The order of the low levels of BH₃⁶⁺ (triangle with a tail, R = 1.25 bohr)

Two electrons move in the continuum around fixed nuclei: H(1), H(2) and B form an equilateral triangle of side R, and H(3) is a distance R beyond B, on the line from the triangle's centre, where R = 1.25. In atomic units Ĥ = h₁ + h₂ + 1/r₁₂, with h = −∇²/2 − 1/r_H(1) − 1/r_H(2) − 5/r_B − 1/r_H(3). Energies omit the nuclear repulsion, 1/1.25 + 3·5/1.25 + 2·1/2.415 ≈ 13.628. The point group is C2v, with H(1) at (0, 0.63, −0.97), H(2) at (0, −0.63, −0.97), B at (0, 0, 0.11) and H(3) at (0, 0, 1.36). Levels are numbered 1¹A₁, 2¹A₁, … in each sector. How much of their order can be proved?

Bounds are rounded outwards (lower ones down, upper ones up). Gaps come from the printed numbers.

The states of h below −1.54 are counted by the eigenvalues above 1 of its Birman–Schwinger kernel. Expanding that in 2024 Sturmians, with a bound on the rest, shows that eigenvalue number 31 is at most 0.939, so there are only 30: 13×a₁ + 7×b₂ + 7×b₁ + 3×a₂. Gaussian orbitals |i⟩ approximate those, and 6×a₁ + 3×b₂ + 3×b₁ + a₂ more allow for correlation. Bounds on their residuals prove h ≥ Σ eᵢ|i⟩⟨i| − 1.54(1 − P), where P projects on all 43. These are the main ones used below, with their radius about the centre of charge, their mean inverse distance from each kind of centre (which shows where they sit) and their e:

orbital | √⟨r²⟩ | ⟨1/r_H(1)⟩ | ⟨1/r_B⟩ | ⟨1/r_H(3)⟩ | e
1a₁ | 0.364 | 0.80 | 5.00 | 0.80 | −14.906
2a₁ | 1.03 | 1.21 | 1.26 | 0.61 | −5.991
1b₂ | 1.01 | 0.86 | 1.30 | 0.66 | −5.391
3a₁ | 1.22 | 0.58 | 1.32 | 1.25 | −5.373
1b₁ | 1.0 | 0.72 | 1.34 | 0.69 | −5.224
4a₁ | 1.5 | 0.79 | 0.84 | 0.79 | −3.546
2b₂ | 1.5 | 0.99 | 0.81 | 0.59 | −3.545
2b₁ | 1.6 | 0.68 | 0.73 | 0.62 | −3.181
5a₁ | 1.9 | 0.69 | 0.82 | 0.71 | −3.156

Without repulsion a configuration has its bare energy, the sum of its e. A state with an electron outside P is only known to lie above −14.906 − 1.54 = −16.446, a ceiling on every bound from these orbitals. Bazley's projection restores part of the repulsion: by Cauchy–Schwarz, 1/r₁₂ is at least the operator that is (Q r₁₂ Q)⁻¹ on a set Q of configurations and 0 elsewhere, so that replacement lowers every level. Here Q holds all 1849 products, and the true Ĥ in the same space gives upper bounds (45 s). Each gap is relative to the level's distance below the one-electron ion at −14.901.

level | leading configuration (uncertified) | its bare energy | lower | upper | gap
1¹A₁ | (1a₁)² 98% | −14.906 − 14.906 = −29.812 | −27.104 | −26.821 | 2.4%
1³A₁ | 1a₁ 2a₁ 97% | −14.906 − 5.991 = −20.897 | −19.864 | −19.844 | 0.40%
2¹A₁ | 1a₁ 2a₁ 96% | −14.906 − 5.991 = −20.897 | −19.756 | −19.708 | 1.0%
2³A₁ | 1a₁ 3a₁ 97% | −14.906 − 5.373 = −20.279 | −19.297 | −19.277 | 0.46%
1³B₂ | 1a₁ 1b₂ 97% | −14.906 − 5.391 = −20.297 | −19.200 | −19.177 | 0.54%
3¹A₁ | 1a₁ 3a₁ 95% | −14.906 − 5.373 = −20.279 | −19.166 | −19.103 | 1.5%
1¹B₂ | 1a₁ 1b₂ 95% | −14.906 − 5.391 = −20.297 | −19.101 | −19.058 | 1.0%
1³B₁ | 1a₁ 1b₁ 98% | −14.906 − 5.224 = −20.130 | −19.004 | −18.984 | 0.49%
1¹B₁ | 1a₁ 1b₁ 96% | −14.906 − 5.224 = −20.130 | −18.895 | −18.853 | 1.1%
3³A₁ | 1a₁ 4a₁ 97% | −14.906 − 3.546 = −18.452 | −17.711 | −17.690 | 0.75%
2³B₂ | 1a₁ 2b₂ 97% | −14.906 − 3.545 = −18.451 | −17.705 | −17.684 | 0.75%
2¹B₂ | 1a₁ 2b₂ 95% | −14.906 − 3.545 = −18.451 | −17.690 | −17.663 | 0.98%
4¹A₁ | 1a₁ 4a₁ 94% | −14.906 − 3.546 = −18.452 | −17.690 | −17.661 | 1.1%
2³B₁ | 1a₁ 2b₁ 97% | −14.906 − 3.181 = −18.087 | −17.406 | −17.387 | 0.76%
2¹B₁ | 1a₁ 2b₁ 97% | −14.906 − 3.181 = −18.087 | −17.401 | −17.380 | 0.85%
4³A₁ | 1a₁ 5a₁ 92% | −14.906 − 3.156 = −18.062 | −17.378 | −17.350 | 1.1%
5¹A₁ | 1a₁ 5a₁ 87% | −14.906 − 3.156 = −18.062 | −17.327 | −17.276 | 2.1%

The same calculation puts every other level at −17.229 or above, so exactly 9·1 + 8·3 = 33 states lie lower, counting each level's spin and spatial degeneracy. The proved order is 1¹A₁ < 1³A₁ < 2¹A₁ < 2³A₁ < 1³B₂ < 3¹A₁ < 1¹B₂ < 1³B₁ < 1¹B₁ < {3³A₁, 2³B₂, 2¹B₂, 4¹A₁} < {2³B₁, 2¹B₁} < 4³A₁ < 5¹A₁, with overlapping enclosures in braces.

Separate Temple–Lehmann bounds with correlated Gaussians narrow 1¹A₁ to [−26.8354335, −26.8354111], 1³A₁ to [−19.848256, −19.847544], 2¹A₁ to [−19.71480, −19.71425], 1³B₂ to [−19.181568, −19.180933] and 3¹A₁ to [−19.11389, −19.11306].

Where one configuration makes up at least half of both a triplet and a singlet of the same symmetry, the best of these enclosures test Hund's rule. The means are those of the pure configuration in each spin:

configuration | levels | ⟨r₁₂⟩ | ⟨1/r₁₂⟩ | singlet − triplet | lower level
1a₁ 2a₁ | 1³A₁, 2¹A₁ | 1.08, 1.03 | 1.10, 1.28 | [0.132744, 0.134006] | triplet
1a₁ 3a₁ | 2³A₁, 3¹A₁ | 1.14, 1.11 | 1.03, 1.25 | [0.16311, 0.18394] | triplet
1a₁ 1b₂ | 1³B₂, 1¹B₂ | 1.02, 0.964 | 1.17, 1.36 | [0.079933, 0.123568] | triplet
1a₁ 1b₁ | 1³B₁, 1¹B₁ | 1.00, 0.939 | 1.20, 1.40 | [0.089, 0.151] | triplet
1a₁ 4a₁ | 3³A₁, 4¹A₁ | 1.49, 1.49 | 0.784, 0.827 | [0.000, 0.050] | undecided
1a₁ 2b₂ | 2³B₂, 2¹B₂ | 1.49, 1.49 | 0.785, 0.813 | [−0.006, 0.042] | undecided
1a₁ 2b₁ | 2³B₁, 2¹B₁ | 1.60, 1.60 | 0.726, 0.737 | [−0.014, 0.026] | undecided
1a₁ 5a₁ | 4³A₁, 5¹A₁ | 1.78, 1.76 | 0.744, 0.838 | [0.023, 0.102] | triplet